Delsarte–Yudin bounds for 16 particles on the sphere S⁷ with the flat-topped repulsion exp(−(r/1.2)⁴)

N = 16 classical particles lie on the unit sphere in ℝ⁸, and r is the chord between two. The energy E sums exp(−(r/1.2)⁴) over all 120 pairs, and E₀ is its minimum. Particles may coincide.

Bounds are rounded outwards (lower ones down, upper ones up). Gaps and the slack on the trial come from the printed bounds.

Write exp(−(r/1.2)⁴) as f(t), with t = x·y = 1 − r²/2. The zonal polynomials of S⁷ are P₁ = t, P₂ = (8t² − 1)/7, P₃ = (10t³ − 3t)/7, P₄ = (40t⁴ − 20t² + 1)/21, P₅ = (56t⁵ − 40t³ + 5t)/21, … By the addition theorem, each structure factor S_k = 1 + (1/8) Σ_pairs P_k(t) is a sum of squares. For h = Σ c_k P_k,
E = 128 c₀ − 8 h(1) + Σ_pairs (f − h) + 8 Σ_(k≥1) c_k S_k,
so E₀ ≥ 128 c₀ − 8 h(1) if h ≤ f and c₁, c₂, … ≥ 0. Numerically f = 0.227 + 0.594 P₁ + 0.492 P₂ − 0.00298 P₃ − 0.242 P₄ − 0.122 P₅ + 0.0178 P₆ + … The negative P₃ term rules out h = f.

Linear programs find h, and interval arithmetic proves h ≤ f. The dual optimum (uncertified) gives a particle w partners at each contact point t, and its first negative S_k shows the least degree worth trying next.
degree | t (w) with w ≥ 0.01 | f(t) | lower bound | next S_k ≤ −0.002 (k ≤ 14) | seconds
1 | −0.067 (15) | 0.111 | 13.36 | S₂ = −1.1 | 0.04
2 | −1 (0.43), −0.075 (14.1), 1 (0.49) | 0.0004, 0.108, 1 | 16.029 | – | 0.02

The best of 300 descents has, numerically, the same distances around every particle. Its pairs lie at t = −1 (×8), 0 (×112), where f = 0.0004456, 0.1453. Its S_k start 0, 0, 0, 2.7, 0, 1.7. Its verified energy gives 16.029 ≤ E₀ ≤ 16.277. Random positions average 27.29, so the correlation energy (the amount that the upper bound saves) is 11.01. Relative to the correlation energy, the gap is 26% at degree 1 and 2.3% at 2.

A short certificate is exactly
h = 0.1876 + 0.5 P₁ + 0.312 P₂,
with h ≤ f proved on 10 subintervals. It has h(1) = 0.9996 against f(1) = 1, so E₀ ≥ 16.016. Its slack on the trial is 0.261. From unrounded values, the S_k supply under 0.1% of that. The table shares out the rest, assigning the trial's pairs to the nearest local minimum of f − h.
t | P₁, P₂ | f | h | pairs | share of slack
−1 | −1, 1 | 0.0004 | −0.0004 | 8 | 2.6%
−0.075 | −0.075, −0.136 | 0.1076 | 0.1075 | 112 | 97.4%
1 | 1, 1 | 1.0000 | 0.9996 | 0 | 0%

The same h gives E₀ ≥ 0.0938N² − 0.4998N for every N.
N | lower | trial's sites × occupancy | upper
14 | 11.387 | 14×1 | 11.821
15 | 13.608 | 15×1 | 13.978
16 | 16.016 | 16×1 | 16.277
17 | 18.611 | 1×2 + 15×1 | 19.120
18 | 21.394 | 9×2 | 21.534